Casimir bounds for Cr₈ as a Möbius ladder with 4 rungs

All 8 sites are Cr³⁺ (s = 3/2). H = Σ J Sᵢ·Sⱼ over 12 bonds (model values, cm⁻¹):
J = 20 on 1–8, 3–4, 5–6, 6–7
J = 12 on 1–2, 1–5, 2–3, 2–6, 3–7, 4–5, 4–8, 7–8
Bound E₀, the lowest of its 65,536 energies, by splitting H into solvable pieces.

Bounds are rounded outwards (lower ones down, upper ones up). Gaps, the slack and its shares come from the printed numbers.

If H is a sum of pieces, E₀ is at least the sum of their lowest eigenvalues. S(A) sums the spins on the sites A, so S(A)² = Σ s(s+1) + 2Σ Sᵢ·Sⱼ. Two such spins of sizes a and b, coupled to c (written a ⊗ b → c), have S(A)·S(B) = [c(c+1) − a(a+1) − b(b+1)]/2. Images are under (1 3)(4 8)(5 7).

Minimizing each bond, E₀ ≥ −8×12×(3/2)×(3/2 + 1) − 4×20×(3/2)×(3/2 + 1) = −660. That would need S₁·S(2,5,8) = −3×3.75 = −11.25, below its minimum −8.25.

A star is a site with some of its neighbours. A linear program shares the couplings among stars:
  12 S₁·S(2,5,8) ≥ −12×(3/2)×(9/2 + 1) = −99; likewise S₃·S(2,4,7)
  6 S₄·S(3,5,8) ≥ −6×(3/2)×(9/2 + 1) = −49.5; likewise S₈·S(1,4,7)
  12 S₆·S(2,5,7) ≥ −12×(3/2)×(9/2 + 1) = −99
  2 S₄·S(3,5) ≥ −2×(3/2)×(3 + 1) = −12; likewise S₈·S(1,7)
  4 S₅·S(4,6) ≥ −4×(3/2)×(3 + 1) = −24; likewise S₇·S(6,8)
  4 S₆·S(5,7) ≥ −4×(3/2)×(3 + 1) = −24
Pairs in several pieces get their full J: 12 + 6 + 2 = 20 on 1–8; 6 + 4 + 2 = 12 on 4–5; 2×6 = 12 on 4–8; 12 + 2×4 = 20 on 5–6 (and pairs equivalent by symmetry). So E₀ ≥ −2×99 − 2×49.5 − 99 − 2×12 − 2×24 − 24 = −492. Bicliques such as S(1,4)·S(5,8) gain nothing.

S(A)², S(B)² and S(A)·S(B) commute, so mixed pieces are solvable too, bonded or not:
  9 S₁·S(2,5,8) + 1.5 S(2,5,8)² is least at 3/2 ⊗ 9/2 → 3: 9×(−8.25) + 1.5×24.75 = −37.125 [2 images]
  0.6 S(1,8)·S(2,7) + S(1,8)² is least at 1 ⊗ 3 → 2: 0.6×(−4) + 2 = −0.4 [2 images]
  −3.6 S(2,5)·S(7,8) + 0.1 S(2,5)² + 2.7 S(7,8)² is least at 3 ⊗ 2 → 5: −3.6×6 + 0.1×12 + 2.7×6 = −4.2 [2 images]
  6 S₄·S(3,5,8) + S(3,5,8)² is least at 3/2 ⊗ 9/2 → 3: 6×(−8.25) + 24.75 = −24.75 [2 images]
  12 S₆·S(2,5,7) + 2 S(2,5,7)² is least at 3/2 ⊗ 9/2 → 3: 12×(−8.25) + 2×24.75 = −49.5
  3 S₁·S(5,8) + 0.3 S(5,8)² is least at 3/2 ⊗ 3 → 3/2: 3×(−6) + 0.3×12 = −14.4 [2 images]
  −2 S₄·S(1,7) + 0.5 S(1,7)² is least at 3/2 ⊗ 3 → 9/2: −2×4.5 + 0.5×12 = −3 [2 images]
  −3.6 S₅·S(2,3) + 1.2 S(2,3)² is least at 3/2 ⊗ 2 → 7/2: −3.6×3 + 1.2×6 = −3.6 [2 images]
  8 S₆·S(5,7) + 1.6 S(5,7)² is least at 3/2 ⊗ 3 → 3/2: 8×(−6) + 1.6×12 = −28.8
Pairs in several pieces get their full J: 9 + 2.4 + 0.6 = 12 on 1–2; 2 − 2 = 0 on 1–4; 9 + 3 = 12 on 1–5; 2 + 1 + 0.6 − 3.6 = 0 on 1–7; 9 + 6 + 3 + 2 = 20 on 1–8; 3 + 0.6 − 3.6 = 0 on 2–4; 4 + 3 + 0.2 − 2×3.6 = 0 on 2–5; 6 + 5.4 + 0.6 = 12 on 4–5; 3 + 2 + 0.6 − 2 − 3.6 = 0 on 4–7; 2×6 = 12 on 4–8; 12 + 8 = 20 on 5–6; 4 + 3.2 − 2×3.6 = 0 on 5–7 (and pairs equivalent by symmetry). Subtract the squares' s(s+1) terms, 47.4×3.75 = 177.75. So E₀ ≥ −2×37.125 − 2×0.4 − 2×4.2 − 2×24.75 − 49.5 − 2×14.4 − 2×3 − 2×3.6 − 28.8 − 177.75 = −431.

Any state's mean energy bounds E₀ from above. A collinear state with 2, 4, 5, 7 down frustrates 1–8, 4–5 and gives −3×45 − 7×27 + 27 + 45 = −252. In a coupled state Sᵢ acts as gᵢS(A) (projection theorem), with g = 1 at first. Joining A to B adds the energy K times the product S(A)·S(B), where K = Σ J gᵢgⱼ over the bonds between them:
  Align S(1,4) to 3: g = 1/2.
  Align S(2,5) to 3: g = 1/2.
  Align S(3,8) to 3: g = 1/2.
  S(2,5) with S₆, 3 ⊗ 3/2 → 3/2: product (3.75 − 12 − 3.75)/2 = −6, K = 12×(1/2) + 20×(1/2) = 16, energy −96; g scales by (12 − 6)/3.75 = 8/5 and −3/5.
  S(3,8) with S₇, 3 ⊗ 3/2 → 3/2: product (3.75 − 12 − 3.75)/2 = −6, K = 2×12×(1/2) = 12, energy −72; g scales by (12 − 6)/3.75 = 8/5 and −3/5.
  S(1,4) with S(2,5,6), 3 ⊗ 3/2 → 3/2: product (3.75 − 12 − 3.75)/2 = −6, K = 3×12×(1/2)×(4/5) = 14.4, energy −86.4; g scales by (12 − 6)/3.75 = 8/5 and −3/5.
  S(1,2,4,5,6) with S(3,7,8), 3/2 ⊗ 3/2 → 0: product (0 − 3.75 − 3.75)/2 = −3.75, K = 2×20×(4/5)×(4/5) + 12×(−12/25)×(4/5) + 12×(4/5)×(4/5) + 20×(−3/5)×(9/25) = 24.352, energy −91.32.
So E₀ ≤ −96 − 72 − 86.4 − 91.32 = −345.72, with S = 0.

method | certified E₀ | relative gap to −396.66
12 bonds | ≥ −660.00 | 66%
+ 32 stars | ≥ −492.00 | 24%
+ 4 bicliques | ≥ −492.00 | 24%
16 pieces as above | ≥ −431.00 | 8.7%
best mixed pieces found (<0.1 s) | ≥ −421.88 | 6.4%
SDP, ⟨O†O⟩ ≥ 0 for O linear in the spins (16 moments, <0.1 s) | ≥ −525.34 | 32%
SDP, O quadratic (230 moments, 0.1 s) | ≥ −407.23 | 2.7%
collinear | ≤ −252.00 | 36%
coupled | ≤ −345.72 | 13%
matrix-product state (44 multiplets kept, S = 1, 1 s) | ≤ −396.66 | 0

Uncertified ⟨Sᵢ·Sⱼ⟩, averaged over images, in the matrix-product state (coupled state in brackets): −1.70 (−0.48) on 1–2, −2.57 (−2.70) on 1–5, −2.64 (−2.40) on 1–8, −2.59 (−3.00) on 2–6, −1.31 (−2.70) on 4–5, −2.59 (−2.40) on 4–8, −2.37 (−1.10) on 5–6. The last split's slack, −396.66 + 431 = 34.34, divides among its pieces by how far their means in that state (from unrounded correlations) exceed their minima:
piece | mean | minimum | share with images
−3.6 S(2,5)·S(7,8) + 0.1 S(2,5)² + 2.7 S(7,8)² | −1.2 | −4.2 | 17%
8 S₆·S(5,7) + 1.6 S(5,7)² | −23.6 | −28.8 | 15%
6 S₄·S(3,5,8) + S(3,5,8)² | −22.2 | −24.75 | 15%
9 S₁·S(2,5,8) + 1.5 S(2,5,8)² | −34.6 | −37.125 | 15%
−3.6 S₅·S(2,3) + 1.2 S(2,3)² | −1.3 | −3.6 | 13%
3 S₁·S(5,8) + 0.3 S(5,8)² | −12.5 | −14.4 | 11%
0.6 S(1,8)·S(2,7) + S(1,8)² | 0.56 | −0.4 | 6%
−2 S₄·S(1,7) + 0.5 S(1,7)² | −2.23 | −3 | 4%
12 S₆·S(2,5,7) + 2 S(2,5,7)² | −48.4 | −49.5 | 3%
Rounding makes the shares total 99%.